Exactly solvable pieces for the SU(6) Heisenberg model on the J₁–J₂–J₃ triangular lattice, J = (1, 1/3, 2/3)

SU(6) spins, each with six colours, sit on the infinite J₁–J₂–J₃ triangular lattice. Its 2D cell has one site (A), and A(1,0) is A shifted by (1,0) cells. Each cell's nine bonds form three symmetry classes:
class 1, J₁ = 1: A–A(1,0), A–A(0,1), A–A(1,−1) (first neighbours, making a connected net)
class 2, J₂ = 1/3: A–A(1,1), A–A(2,−1), A–A(1,−2) (second neighbours, making separate nets)
class 3, J₃ = 2/3: A–A(2,0), A–A(0,2), A–A(2,−2) (third neighbours, making separate nets)
H = Σ J Pᵢⱼ counts each bond once, and Pᵢⱼ swaps two sites' colours. Bound the ground-state energy per site, e.

Decimal bounds are rounded outwards (lower ones down, upper ones up). Gaps and percentages come from the printed numbers.

Let pₖ be the mean of ⟨P⟩ over class k. The classes have 3, 3 and 3 bonds per site, so e = 3p₁ + p₂ + 2p₃. An operator inequality on a small piece, averaged over its symmetry copies, constrains p₁, p₂ and p₃ in any state. Minimizing e under such constraints gives a lower bound. A piece's sites are numbered as listed. The sum C of all swaps within a set equals Σ (column − row) over the boxes of its Young diagram, which has at most six rows, and subsets' diagrams combine by the Littlewood–Richardson rule. Diagrams are given by row lengths, in the order of the C terms.

Single bonds allow −1 ≤ p₁, p₂, p₃ ≤ 1, so e ≥ −6, with the optimum p = (−1, −1, −1).

Stars.
(a) On the twelve-arm star {A, A(1,0), A(−1,0), A(0,1), A(0,−1), A(2,0), A(−2,0), A(1,−1), A(−1,1), A(0,2), A(0,−2), A(2,−2), A(−2,2)}, P₁₂+P₁₃+P₁₄+P₁₅+P₁₆+P₁₇+P₁₈+P₁₉+P₁,₁₀+P₁,₁₁+P₁,₁₂+P₁,₁₃ = C(1…13) − C(2…13) has minimum −5, at [3,3,2³,1] [3,3,2³] (C = −17, −12), [3³,2,1,1] [3³,2,1] (C = −14, −9), [4,2⁴,1] [4,2⁴] (C = −15, −10) and others, and next −4. Its six class-1 and six class-3 bonds give 6p₁ + 6p₃ ≥ −5, which the last optimum's −12 violates.
(b) The twelve-arm star {A, A(1,0), A(−1,0), A(0,1), A(0,−1), A(1,1), A(1,−1), A(−1,1), A(−1,−1), A(2,−1), A(−2,1), A(1,−2), A(−1,2)} has the levels of (a). Its six class-1 and six class-2 bonds give 6p₁ + 6p₂ ≥ −5, which the last optimum's −12 violates.
By (a) and (b), e = (1/3)(6p₁ + 6p₃) + (1/6)(6p₁ + 6p₂) ≥ −5/3 − 5/6 = −5/2, now at p = (−5/6, 0, 0).

Simplices gain nothing, as p = (−5/6, 0, 0) still satisfies all 19 inequalities kept for these pieces, which aren't listed here.

Complete multipartite pieces.
(c) On the complete bipartite graph of 2 + 8 sites {A, A(1,0), A(−1,0), A(0,1), A(0,−1), A(2,0), A(1,1), A(1,−1), A(−1,1), A(2,−1)}, the sum of the 16 swaps = C(1…10) − C(3…10) − C(1,2) has minimum −8, at [2⁴,1,1] [2⁴] [1,1] (C = −17, −8, −1), [3,2,2,1³] [3,2,2,1] [1,1] (C = −13, −4, −1), [3,3,1⁴] [3,3,1,1] [1,1] (C = −11, −2, −1) and others, and next −7. Its ten class-1, four class-2 and two class-3 bonds give 10p₁ + 4p₂ + 2p₃ ≥ −8, which the last optimum's −25/3 violates.
The new optimum also rests on a piece of an earlier kind.
(d) On the 18-arm star {A, A(1,0), A(−1,0), A(0,1), A(0,−1), A(2,0), A(−2,0), A(1,1), A(1,−1), A(−1,1), A(−1,−1), A(0,2), A(0,−2), A(2,−1), A(−2,1), A(1,−2), A(−1,2), A(2,−2), A(−2,2)}, the sum of the 18 swaps = C(1…19) − C(2…19) has minimum −5, at [4³,3,3,1] [4³,3,3] (C = −14, −9), [4⁴,2,1] [4⁴,2] (C = −12, −7), [5,4,3³,1] [5,4,3³] (C = −11, −6) and others, and next −4. Its six class-1, six class-2 and six class-3 bonds give 6p₁ + 6p₂ + 6p₃ ≥ −5, which the last optimum's −5 just meets.
By (a), (d) and (c), e = (5/24)(6p₁ + 6p₃) + (1/12)(6p₁ + 6p₂ + 6p₃) + (1/8)(10p₁ + 4p₂ + 2p₃) ≥ −25/24 − 5/12 − 1 = −59/24, now at p = (−19/24, 0, −1/24).

Pieces with weighted inner bonds.
(e) On the 7-site piece {A, A(1,0), A(0,−1), A(−1,1), A(−1,0), A(0,1), A(1,−1)}, 3(P₁₂+P₁₃+P₁₄+P₁₅+P₁₆+P₁₇) − (P₂₃+P₂₄+P₃₄+P₅₆+P₅₇+P₆₇) = 3C(1…7) − 3C(2…7) − C(5…7) − C(2…4) has minimum −12, at [2,1⁵] [2,1⁴] [2,1] [1³] (C = −14, −9, 0, −3), [3,1⁴] [3,1³] [3] [1³] (C = −7, −3, 3, −3), [2,2,1³] [2,2,1,1] [2,1] [2,1] (C = −9, −5, 0, 0) and others, and next −9. Its six class-1 and six class-2 bonds, counted with their weights, give 18p₁ − 6p₂ ≥ −12, which the last optimum's −57/4 violates.
By (a), (d) and (e), e = (1/9)(6p₁ + 6p₃) + (2/9)(6p₁ + 6p₂ + 6p₃) + (1/18)(18p₁ − 6p₂) ≥ −5/9 − 10/9 − 2/3 = −7/3, now at p = (−2/3, 0, −1/6).

Trial states give upper bounds.
A group of n sites, antisymmetrized in n colours, has P = −1 inside. Between groups of n and m sites with s colours in common, ⟨P⟩ = s/(nm).
Colour {A, A(1,0), A(0,1), A(1,1), A(−1,1)} with 1,2,3,4,5 and {A(0,2), A(−1,2), A(−2,2), A(−1,3), A(−2,3)} with 1,2,3,4,6, and repeat by (4,−2) and (1,2). Then p₁ = (14 × (−1) + 14 × 4/25 + 2 × 1/5)/30 = −142/375, p₂ = (4 × (−1) + 18 × 4/25 + 8 × 1/5)/30 = 2/125 and p₃ = (2 × (−1) + 20 × 4/25 + 8 × 1/5)/30 = 7/75, so e ≤ −14/15 < −0.9333.
Colour {A, A(−1,0), A(0,−1), A(−2,0), A(−1,−1), A(0,−2)} with 1,2,3,4,5,6 and {A(0,1), A(1,1), A(−1,1), A(0,2), A(−1,2), A(−1,3)} with 1,2,3,4,5,6, and repeat by (3,0) and (2,−4). Then p₁ = (18 × (−1) + 18 × 1/6)/36 = −5/12, p₂ = (6 × (−1) + 30 × 1/6)/36 = −1/36 and p₃ = (6 × (−1) + 30 × 1/6)/36 = −1/36, so e ≤ −4/3 < −1.3333.
Random colours have e = 1, and the second state gains 7/3 on that.

Each row keeps the pieces above it, except in the last column. Gaps run from the exact fractions above to the −4/3 of the second state, relative to that gain.
pieces added | inequalities kept for these pieces (the strongest for each left side) | e ≥ | gap | e ≥ from these and single bonds
single bonds | 6 | −6.0000 | 200% | −6.0000
stars | 7 | −2.5000 | 50% | −2.5000
simplices | 19 | −2.5000 | 50% | −4.8334
complete multipartite pieces | 88 | −2.4584 | 48% | −3.3000
pieces with weighted inner bonds | 4389 | −2.3334 | 43% | −3.4000
The last column also rests on:
  12p₁ + 6p₂ + 3p₃ ≥ −14, from equal weights on the 7-site simplex {A, A(1,0), A(−1,0), A(0,1), A(0,−1), A(1,−1), A(−1,1)}
  8p₁ + 4p₃ ≥ −8, from equal weights on the complete bipartite graph of 2 + 6 sites {A, A(1,1), A(1,0), A(0,1), A(2,0), A(1,−1), A(−1,1), A(0,2)}
  6p₁ + 4p₂ + 6p₃ ≥ −8, from equal weights on the complete bipartite graph of 2 + 8 sites {A, A(1,0), A(−1,0), A(0,1), A(2,0), A(1,−1), A(0,2), A(1,−2), A(−1,2), A(2,−2)}
  10p₁ + 8p₂ + 6p₃ ≥ −10, from equal weights on the complete bipartite graph of 2 + 12 sites {A, A(1,0), A(−1,0), A(0,1), A(0,−1), A(2,0), A(1,1), A(1,−1), A(−1,1), A(0,2), A(2,−1), A(1,−2), A(−1,2), A(2,−2)}
  8p₁ − p₂ + 4p₃ ≥ −7, from weights 1 (1–3, 1–4, 1–5, 1–6, 1–7, 1–8, 2–3, 2–4, 2–5, 2–6, 2–7, 2–8) and −1 (1–2) on the 8-site piece {A, A(1,1), A(1,0), A(0,1), A(2,0), A(1,−1), A(−1,1), A(0,2)}
  21p₁ + 18p₂ + 18p₃ ≥ −30, from weights 3 (1–4, 1–5, 1–6, 1–7, 1–8, 1–9, 2–4, 2–5, 2–6, 2–7, 2–8, 2–9, 3–4, 3–5, 3–6, 3–7, 3–8, 3–9) and 1 (1–2, 1–3, 2–3) on the 9-site piece {A, A(1,0), A(0,1), A(−1,0), A(0,−1), A(2,0), A(0,2), A(2,−1), A(−1,2)}
  for simplices, e = p₁ + (3/2)p₃ + (1/6)(12p₁ + 6p₂ + 3p₃) ≥ −1 − 3/2 − 7/3 = −29/6
  for complete multipartite pieces, e = (1/5)(8p₁ + 4p₃) + (3/20)(6p₁ + 4p₂ + 6p₃) + (1/20)(10p₁ + 8p₂ + 6p₃) ≥ −8/5 − 6/5 − 1/2 = −33/10
  for pieces with weighted inner bonds, e = (1/5)(8p₁ − p₂ + 4p₃) + (1/15)(21p₁ + 18p₂ + 18p₃) ≥ −7/5 − 2 = −17/5
Of the inequalities kept in all rows together, 4492 aren't printed above, as no bound in the table needs them.

So −2.3334 ≤ e ≤ −1.3333. The second state leaves slack 7/3 in (a), 13/6 in (d) and 14/3 in (e). Multiplied by 1/9, 2/9 and 1/18, that is 26%, 48% and 26% of the gap of 1. With e ≤ −4/3, single bonds and the lettered inequalities force −0.709 ≤ p₁ ≤ 0.250; −0.584 ≤ p₂ ≤ 0.750; p₃ ≤ 0.459.

Varying J₂ alone also uses:
  6p₂ ≥ −5, from equal weights on the six-arm star {A, A(1,1), A(−1,−1), A(2,−1), A(−2,1), A(1,−2), A(−1,2)}
The bound is then a broken line:
J₂ | optimal p | e ≥
0 to 5/9 | (−2/3, 0, −1/6) | −7/3
5/9 to 1 | (−17/24, −1/8, 0) | −17/8 − (3/8)J₂
1 to 2 | (0, −5/6, 0) | −(5/2)J₂